20 particles with the Coulomb repulsion 1/r in a periodic 2D cell

20 identical classical particles lie in a periodic cell of area 20, which is a 1 : √3 rectangle. They and their images interact by v(r) = 1/r, in a uniform neutralizing background. Enclose e₀, the least value of the energy per particle e.

Bounds, including those on the frustration, are rounded outwards (lower ones down, upper ones up) after allowing for numerical error, which can move even a round value. Gaps come from the printed bounds.

The edges are 3.398, 5.886, and the wave exp(2πik·x) with indices (n₁ n₂) has k² = q/34.641, where q = 3n₁² + n₂². Take Ewald's split v = s + w with s = erfc(√π r)/r, and let a hat denote the Fourier transform. Then e = b + ½ Σ s(r) + ½ Σ m ŵ(k). The first sum is over a particle's partners and images, averaged over particles, and the second over k ≠ 0, with m = |Σ exp(2πik·x)|²/400. The constant is b = [−ŝ(0) − w(0)]/2 = −2. Both sums are nonnegative, so e₀ ≥ −2.0001.

A Bravais lattice fits if its reciprocal basis has integer indices with determinant ±20. The best found are:
basis | q | first three r (partners) | ½ Σ s | ½ Σ m ŵ | e, at most
(2 5) (2 −5) | 37, 37 | 1.033 (4), 1.177 (2), 1.699 (2) | 0.02125 | 0.02125 | −1.95750
(3 −2) (1 6) | 31, 39 | 0.946 (2), 1.061 (2), 1.359 (2) | 0.02674 | 0.02674 | −1.9465
(1 5) (4 0) | 28, 48 | 0.899 (2), 1.177 (2), 1.225 (2) | 0.0314 | 0.0314 | −1.9372
(2 −4) (3 4) | 28, 43 | 0.899 (2), 1.114 (2), 1.391 (2) | 0.03214 | 0.03214 | −1.9357
None of 304 numerical descents beats the first.

Following Delsarte and Yudin, move a function g(x) = Σ g_k cos(2πk·x)/20 from the first sum to the second. Both stay nonnegative if g lies below s summed over images and g_k ≥ −ŵ(k), and the bound rises by [g₀ − g(0)]/2. Linear programs find g, and Taylor bounds on boxes prove the inequality. Gaps are relative to the 0.0425 between b and the upper bound. Unused waves have g_k = 0, so their ½ Σ m ŵ is dropped, which is listed for the best trial on the same scale. The relaxed (dual) optimum can give an unused wave an impossible m ≤ −0.002, and the first with k² < 5.5 is named.
q up to | waves | lower bound | gap | dropped | violated | seconds
9 | 16 | −1.9960 | 91% | 50% | m(1 3) = −0.60 | 0.09
21 | 40 | −1.9818 | 57% | 50% | m(3 0) = −0.077 | 0.2
37 | 70 | −1.9742 | 39% | 6.4% | m(1 7) = −0.065 | 0.3
76 | 142 | −1.95923 | 4.1% | under 0.1% | m(5 2) = −0.23 | 0.3
112 | 212 | −1.95846 | 2.3% | under 0.1% | m(6 4) = −0.032 | 0.99
172 | 320 | −1.95844 | 2.2% | under 0.1% | m(5 10) = −0.034 | 0.6
So −1.95844 ≤ e₀ ≤ −1.95750.

Some waves of the best certificate, with m averaged over those related by symmetry (uncertified; 0 means zero within the solvers' tolerance):
indices | number | q | k | ŵ | ŵ + g_k | m, relaxed | m, trial
(0 1) | 2 | 1 | 0.170 | 3.94 | 3.99 | 0 | 0
(1 0) | 2 | 3 | 0.294 | 1.57 | 1.59 | 0 | 0
(0 2) | 2 | 4 | 0.340 | 1.16 | 1.18 | 0 | 0
(0 5) | 2 | 25 | 0.850 | 0.0391 | 0.0215 | 0 | 0
(3 0) | 2 | 27 | 0.883 | 0.0305 | 0.00771 | 0 | 0
(1 5) | 4 | 28 | 0.899 | 0.0269 | 0.00990 | 0 | 0
(2 4) | 4 | 28 | 0.899 | 0.0269 | 0.00866 | 0 | 0
(3 1) | 4 | 28 | 0.899 | 0.0269 | 0.00580 | 0 | 0
(3 2) | 4 | 31 | 0.946 | 0.0187 | 0.0021 | 0 | 0
(0 6) | 2 | 36 | 1.019 | 0.0104 | 0 | 0.15 | 0
(3 3) | 4 | 36 | 1.019 | 0.0104 | 0 | 0.41 | 0
(2 5) | 4 | 37 | 1.033 | 0.00927 | 0 | 0.24 | 1
(1 6) | 4 | 39 | 1.061 | 0.00737 | 0 | 0.13 | 0
(3 4) | 4 | 43 | 1.114 | 0.00469 | 0 | 0.26 | 0
(2 6) | 4 | 48 | 1.177 | 0.00269 | 0.00074 | 0 | 0
(4 0) | 2 | 48 | 1.177 | 0.00269 | 0 | 0.24 | 1
(0 7) | 2 | 49 | 1.189 | 0.00241 | 0 | 0.45 | 0
(4 1) | 4 | 49 | 1.189 | 0.00241 | 0 | 0.094 | 0
(1 7) | 4 | 52 | 1.225 | 0.00174 | 0.0013 | 0 | 0
(3 5) | 4 | 52 | 1.225 | 0.00174 | 0.00080 | 0 | 0
(0 10) | 2 | 100 | 1.699 | 1.21×10⁻⁵ | 0.00035 | 0 | 1
Over all waves, and from unrounded values, the trial's ½ Σ (ŵ + g_k) m is 38% of the gap, with 38% from (0 10), and its pairs' s − g is the rest.

The infinite triangular crystal has e = −1.96052. This cell provably frustrates it, by between 0.0020 and 0.0031 per particle.